Critical couplings of the well e^(−r) + e^(−5r), from Birman–Schwinger traces

In the continuum in three dimensions, H = −∇² − g v(r) (ħ = 1, mass ½), with v(r) = e^(−r) + e^(−5r). Bound states with ℓ = 0 appear at couplings g₁ < g₂ < …. Bound the first two from the sums Tₙ = Σⱼ gⱼ⁻ⁿ, then repeat for v multiplied by e^(−r) and for v multiplied by r.

Bounds are rounded outwards (lower ones down, upper ones up). Percentages come from the printed numbers.

At zero energy the reduced radial function obeys f″ = −g v f. Starting from f(∞) = 1, it is regular when the Jost function D(g) = f(0) vanishes. In f = Σ(−g)ⁿfₙ, with f₀ = 1, each fₙ₊₁ is v fₙ integrated twice from infinity. With D = Σ(−g)ⁿdₙ:

v f₀ = e^(−r) + e^(−5r)
f₁ = e^(−r) + e^(−5r)/25
d₁ = 1 + 1/25 = 26/25 = 1.04
v f₁ = e^(−2r) + 26e^(−6r)/25 + e^(−10r)/25
f₂ = e^(−2r)/4 + 13e^(−6r)/450 + e^(−10r)/2500
d₂ = 1/4 + 13/450 + 1/2500 = 1571/5625 ≈ 0.2792889
v f₂ = e^(−3r)/4 + 251e^(−7r)/900 + 659e^(−11r)/22500 + e^(−15r)/2500
f₃ = e^(−3r)/36 + 251e^(−7r)/44100 + 659e^(−11r)/2722500 + e^(−15r)/562500
d₃ = 1/36 + 251/44100 + 659/2722500 + 1/562500 = 3123214/92640625 ≈ 0.03371322
d₄ ≈ 0.002301233, d₅ ≈ 0.0001008205, d₆ ≈ 3.072744×10⁻⁶

Decimals are shown rounded, and later steps use unrounded values. D is the determinant Π(1 − g/gⱼ) of a positive kernel, so T₁ = d₁, T₂ = d₁T₁ − 2d₂, and so on by Newton's identities:

T₂ = 676/625 − 3142/5625 = 2942/5625 ≈ 0.52302222
T₃ = 76492/140625 − 40846/140625 + 9369642/92640625 ≈ 0.35462233
T₄ ≈ 0.36880723 − 0.14607430 + 0.035061751 − 0.0092049330 ≈ 0.24858975
T₅ ≈ 0.17523485, T₆ ≈ 0.12365417

Positivity means Tₙ^(−1/n) < g₁ < Tₙ₋₁/Tₙ. By Bonferroni's inequalities, the first zero of D cut off at order n is a lower bound for odd n and an upper one for even n. A validated node count gives 1.41678184 < g₁ < 1.41678186, and brackets give each printed bound's relative error, from the middle of that interval.

n | Tₙ^(−1/n) | Tₙ₋₁/Tₙ | zero at order n
1 | 0.96 (32%) | none | 0.96 (32%)
2 | 1.382 (2.5%) | 1.99 (40%) | none
3 | 1.4127 (0.29%) | 1.475 (4.1%) | 1.397 (1.4%)
4 | 1.41621 (0.040%) | 1.4266 (0.69%) | 1.4181 (0.093%)
5 | 1.416693 (0.0063%) | 1.4187 (0.14%) | 1.416725 (0.0040%)
6 | 1.416767 (0.0010%) | 1.41714 (0.025%) | 1.4167837 (0.00013%)

Four traces also define a 2×2 Ritz problem, (T₁ − gT₂)(T₃ − gT₄) = (T₂ − gT₃)², or g² − 17.14588g + 22.35527 = 0. Its roots G₁ ≈ 1.42171 and G₂ ≈ 15.724 give g₁ ≤ 1.4218, 2.0 times closer than T₃/T₄, and g₂ ≤ 15.73. Taking G₂⁻⁴ ≈ 0.0000164 out of T₄ raises that trace's bound from 1.416215 to g₁ ≥ 1.416238, which removes 4.1% of its error. Taking G₁⁻² ≈ 0.49474 out of T₂ gives g₂ ≥ 5.94, which is 17% below the node count's g₂ ≈ 7.1391.

For v multiplied by e^(−r):
v f₀ = e^(−2r) + e^(−6r)
f₁ = e^(−2r)/4 + e^(−6r)/36
d₁ = 1/4 + 1/36 = 5/18 ≈ 0.2777778
v f₁ = e^(−4r)/4 + 5e^(−8r)/18 + e^(−12r)/36
f₂ = e^(−4r)/64 + 5e^(−8r)/1152 + e^(−12r)/5184
d₂ = 1/64 + 5/1152 + 1/5184 = 209/10368 ≈ 0.02015818
v f₂ = e^(−6r)/64 + 23e^(−10r)/1152 + 47e^(−14r)/10368 + e^(−18r)/5184
f₃ = e^(−6r)/2304 + 23e^(−10r)/115200 + 47e^(−14r)/2032128 + e^(−18r)/1679616
d₃ = 1/2304 + 23/115200 + 47/2032128 + 1/1679616 ≈ 0.0006574044
d₄ ≈ 0.00001211283
T₂ = 25/324 − 209/5184 = 191/5184 ≈ 0.03684414
T₃ = 955/93312 − 1045/186624 + 1352629/685843200 = 283219/42865200 ≈ 0.006607201
T₄ ≈ 0.001835334 − 0.0007427107 + 0.0001826123 − 0.00004845130 ≈ 0.001226784
Then g² − 63.01379g + 309.3460 = 0, so 5.3433 ≤ g₁ ≤ 5.367 and, from T₂, 21.7 ≤ g₂ ≤ 57.7.

For v multiplied by r:
v f₀ = r e^(−r) + r e^(−5r)
f₁ = (2 + r)e^(−r) + (2/125 + r/25)e^(−5r)
d₁ = 2 + 2/125 = 252/125 = 2.016
v f₁ = (2r + r²)e^(−2r) + (252r/125 + 26r²/25)e^(−6r) + (2r/125 + r²/25)e^(−10r)
f₂ = (7/8 + r + r²/4)e^(−2r) + (317/13500 + 254r/3375 + 13r²/450)e^(−6r) + (7/125000 + r/3125 + r²/2500)e^(−10r)
d₂ = 7/8 + 317/13500 + 7/125000 = 758141/843750 ≈ 0.8985375
d₃ ≈ 0.1719753, d₄ ≈ 0.01822491
T₂ = 63504/15625 − 758141/421875 = 956467/421875 ≈ 2.267181
T₃ ≈ 4.570637 − 1.811452 + 0.5159258 ≈ 3.275111
T₄ ≈ 6.6026242 − 2.0371471 + 0.3467021 − 0.0728996 ≈ 4.839280
Then g² − 9.506559g + 5.965321 = 0, so 0.67423 ≤ g₁ ≤ 0.6755 and, from T₂, 3.63 ≤ g₂ ≤ 8.84.

In these two cases node counts give g₁ ≈ 5.3457 and 0.67433, and g₂ ≈ 26.088 and 4.2534, so g₂/g₁ goes from 5.04 to 4.88 and 6.31. Bargmann's 1/T₁ now falls short of g₁ by 33% and 26%, and T₂^(−1/2) by 2.5% and 1.5%.